Do the charges −1, −1.05 and 1.2 bind at masses 1, 2/3 and ∞?

In the 3D continuum (ħ = 1), three particles with masses 1, 2/3 and ∞ and charges −1, −1.05 and 1.2 have
H = p₁²/2 + 3p₂²/4 + 1.05/r₁₂ − 1.2/r₁₃ − 1.26/r₂₃.
E is the bottom of the spectrum, with particle 3 fixed.

Final and intermediate bounds are rounded outwards (lower ones down, upper ones up), with their coefficients rounded in the safe direction. Percentages come from the printed numbers.

1. The threshold. The atom 13 has reduced mass 1 and energy −0.72 and the atom 23 has reduced mass 2/3 and energy −0.5292, so binding means E < −0.72. Far away, particle 2 feels −0.21/r, which guarantees some binding but not how much.

2. One exponential. Any state's mean energy bounds E from above. Put r₁₂ = x + y, r₁₃ = x + z, r₂₃ = y + z, with volume r₁₂r₁₃r₂₃ dx dy dz. For the weight exp(−αx − βy − γz), let Π = αβγ. In units of 1/Π³, the overlap (the integral of 1) is 2(α + β + γ)(αβ + αγ + βγ) − 4Π, and the integral of 1/r₁₂ is 2α²β² + (α + β + γ)Π. By parts, ψ = e^(−F) has ⟨p²⟩ = ⟨∇²F⟩/2. Between two exponentials with exponents a, b and a′, b′ at a particle, its p² gives (a + b)(a′ + b′) − (ab′ + a′b)(1 − cos θ), with θ the angle there, and the integral of 1 − cos θ₁ is 4α²(β + γ). Take ψ = exp(r₁₂/2 − 5r₁₃ − 2r₂₃).
ψ² has (α, β, γ) = (9, 3, 14), Π = 378 and overlap 2·26·195 − 4·378 = 8628. 1/r₁₂ gives 2·27² + 9828 = 11286, 1/r₁₃ gives 2·126² + 9828 = 41580 and 1/r₂₃ gives 2·42² + 9828 = 13356.
Then p₁² gives −(1/2)·11286 + 5·41580 = 202257 and p₂² gives −(1/2)·11286 + 2·13356 = 21069. The kinetic energy is (1/2)·202257 + (3/4)·21069 = 467721/4 and the net attraction is −1.05·11286 + 1.2·41580 + 1.26·13356 = 54874.26.
Multiplying the exponents by λ gives ⟨H⟩ ≤ 13.553λ² − 6.3600λ. At λ ≈ 0.2346, E ≤ −6.3600²/(4·13.553) ≤ −0.7461. That is 3.6% below −0.72.

3. Two exponentials. Take ψ = φ + 0.9χ, with φ = exp(2r₁₂ − 5r₁₃ − 5r₂₃) and χ = exp(−5r₁₃ − r₂₃).
φ² has (α, β, γ) = (6, 6, 20), Π = 720 and overlap 2·32·276 − 4·720 = 14784. 1/r₁₂ gives 2·36² + 23040 = 25632, 1/r₁₃ gives 2·120² + 23040 = 51840 and 1/r₂₃ gives 2·120² + 23040 = 51840.
Then p₁² gives −2·25632 + 5·51840 = 207936 and p₂² gives −2·25632 + 5·51840 = 207936. The kinetic energy is (1/2)·207936 + (3/4)·207936 = 259920 and the net attraction is −1.05·25632 + 1.2·51840 + 1.26·51840 = 100612.8.
φχ has (α, β, γ) = (8, 4, 16), Π = 512 and overlap 2·28·224 − 4·512 = 10496. 1/r₁₂ gives 2·32² + 14336 = 16384, 1/r₁₃ gives 2·128² + 14336 = 47104 and 1/r₂₃ gives 2·64² + 14336 = 22528. The three 1 − cos θ give 5120, 1536 and 12288.
Then p₁² gives 15·10496 + 10·5120 = 208640 and p₂² gives 3·10496 + 2·1536 = 34560. The kinetic energy is (1/2)·208640 + (3/4)·34560 = 130240 and the net attraction is −1.05·16384 + 1.2·47104 + 1.26·22528 = 67706.88.
χ² has (α, β, γ) = (10, 2, 12), Π = 240 and overlap 2·24·164 − 4·240 = 6912. 1/r₁₂ gives 2·20² + 5760 = 6560, 1/r₁₃ gives 2·120² + 5760 = 34560 and 1/r₂₃ gives 2·24² + 5760 = 6912.
Then p₁² gives 5·34560 = 172800 and p₂² gives 6912. The kinetic energy is (1/2)·172800 + (3/4)·6912 = 91584 and the net attraction is −1.05·6560 + 1.2·34560 + 1.26·6912 = 43293.12.
Relative to φ², the other two have the weights 1.8·(45/32)³ ≈ 5.005646 and 0.81·3³ = 21.87. The sums are about 218489 for the norm, 2914800 for the kinetic energy and 1386350 for the attraction.
Multiplying the exponents by λ gives ⟨H⟩ ≤ 13.341λ² − 6.3451λ. At λ ≈ 0.2378, E ≤ −6.3451²/(4·13.341) ≤ −0.7544.

4. Bazley's lower bound. Without 1.05/r₁₂ the ground state is exp(−1.2r₁₃ − 0.84r₂₃), at −0.72 − 0.5292 = −1.2492, and the next level is 0.3969 higher. The bare ground state has ⟨r₁₂⟩ = 3/2.4 + 3/1.68 − (3·1.2² + 7·1.2·0.84 + 3·0.84²)/(2·2.04³) ≤ 2.242, so by Cauchy–Schwarz 1.05/r₁₂ is at least 1.05/2.242 times its projector. That lifts this one state and leaves the next level where it is.
E ≥ −1.2492 + min(1.05/2.242, 0.3969) = −0.8523.

Result: −0.8523 ≤ E ≤ −0.7544. The system is bound by at least 0.7544 − 0.72 = 0.0344, or about 4.8% of the atom's binding energy. A large basis gives −0.7575 (uncertified), so the proof finds about 92% of the binding.
Step 3's state has ⟨1/r₁₂⟩ ≤ 0.274, ⟨1/r₁₃⟩ ≈ 1.14 and ⟨1/r₂₃⟩ ≈ 0.344. So it stays below −0.72 while the coefficient of 1/r₁₂ is under 1.05 + 0.0344/0.274 ≥ 1.17.

Second case. Three particles with masses 1, 2/3 and ∞ and charges −1, −1 and 3/2 have
H = p₁²/2 + 3p₂²/4 + 1/r₁₂ − 3/(2r₁₃) − 3/(2r₂₃).

1. The threshold. The atom 13 has reduced mass 1 and energy −9/8 and the atom 23 has reduced mass 2/3 and energy −3/4, so binding means E < −9/8. Far away, particle 2 feels −1/(2r), which guarantees some binding but not how much.

2. One exponential. Take ψ = exp(r₁₂/2 − 4r₁₃ − 2r₂₃).
ψ² has (α, β, γ) = (7, 3, 12), Π = 252 and overlap 2·22·141 − 4·252 = 5196. 1/r₁₂ gives 2·21² + 5544 = 6426, 1/r₁₃ gives 2·84² + 5544 = 19656 and 1/r₂₃ gives 2·36² + 5544 = 8136.
Then p₁² gives −(1/2)·6426 + 4·19656 = 75411 and p₂² gives −(1/2)·6426 + 2·8136 = 13059. The kinetic energy is (1/2)·75411 + (3/4)·13059 = 189999/4 and the net attraction is −6426 + (3/2)·19656 + (3/2)·8136 = 35262.
Multiplying the exponents by λ gives ⟨H⟩ ≤ 9.14160λ² − 6.78637λ. At λ ≈ 0.3712, E ≤ −6.78637²/(4·9.14160) ≤ −1.2594. That is 11.9% below −9/8.

3. Two exponentials. Take ψ = φ + 2χ/3, with φ = exp(−7r₁₃ − 2r₂₃) and χ = exp(2r₁₂ − 6r₁₃ − 6r₂₃).
φ² has (α, β, γ) = (14, 4, 18), Π = 1008 and overlap 2·36·380 − 4·1008 = 23328. 1/r₁₂ gives 2·56² + 36288 = 42560, 1/r₁₃ gives 2·252² + 36288 = 163296 and 1/r₂₃ gives 2·72² + 36288 = 46656.
Then p₁² gives 7·163296 = 1143072 and p₂² gives 2·46656 = 93312. The kinetic energy is (1/2)·1143072 + (3/4)·93312 = 641520 and the net attraction is −42560 + (3/2)·163296 + (3/2)·46656 = 272368.
φχ has (α, β, γ) = (11, 6, 21), Π = 1386 and overlap 2·38·423 − 4·1386 = 26604. 1/r₁₂ gives 2·66² + 52668 = 61380, 1/r₁₃ gives 2·231² + 52668 = 159390 and 1/r₂₃ gives 2·126² + 52668 = 84420. The three 1 − cos θ give 13068, 4608 and 29988.
Then p₁² gives 28·26604 + 14·13068 = 927864 and p₂² gives 8·26604 + 4·4608 = 231264. The kinetic energy is (1/2)·927864 + (3/4)·231264 = 637380 and the net attraction is −61380 + (3/2)·159390 + (3/2)·84420 = 304335.
χ² has (α, β, γ) = (8, 8, 24), Π = 1536 and overlap 2·40·448 − 4·1536 = 29696. 1/r₁₂ gives 2·64² + 61440 = 69632, 1/r₁₃ gives 2·192² + 61440 = 135168 and 1/r₂₃ gives 2·192² + 61440 = 135168.
Then p₁² gives −2·69632 + 6·135168 = 671744 and p₂² gives −2·69632 + 6·135168 = 671744. The kinetic energy is (1/2)·671744 + (3/4)·671744 = 839680 and the net attraction is −69632 + (3/2)·135168 + (3/2)·135168 = 335872.
Relative to φ², the other two have the weights (4/3)·(8/11)³ ≈ 0.5128976 and (4/9)·(21/32)³ ≈ 0.1256104. The sums are about 40703.25 for the norm, 1073903 for the kinetic energy and 470649.7 for the attraction.
Multiplying the exponents by λ gives ⟨H⟩ ≤ 26.3838λ² − 11.5629λ. At λ ≈ 0.2191, E ≤ −11.5629²/(4·26.3838) ≤ −1.2668.

4. Bazley's lower bound. Without 1/r₁₂ the ground state is exp(−3r₁₃/2 − r₂₃), at −9/8 − 3/4 = −15/8, and the next level is 9/16 higher. The bare ground state has ⟨r₁₂⟩ = 3/3 + 3/2 − (3·(3/2)² + 7·(3/2) + 3·1²)/(2·(5/2)³) = 1.852, so by Cauchy–Schwarz 1/r₁₂ is at least 1/1.852 times its projector.
E ≥ −15/8 + min(1/1.852, 9/16) = −4945/3704 ≥ −1.3351.

Result: −1.3351 ≤ E ≤ −1.2668. The system is bound by at least 1.2668 − 9/8 = 0.1418, or about 12.6% of the atom's binding energy. A large basis gives −1.2703 (uncertified), so the proof finds about 98% of the binding.
Step 3's state has ⟨1/r₁₂⟩ ≤ 0.446, ⟨1/r₁₃⟩ ≈ 1.41 and ⟨1/r₂₃⟩ ≈ 0.576. So it stays below −9/8 while the coefficient of 1/r₁₂ is under 1 + 0.1418/0.446 ≥ 1.31.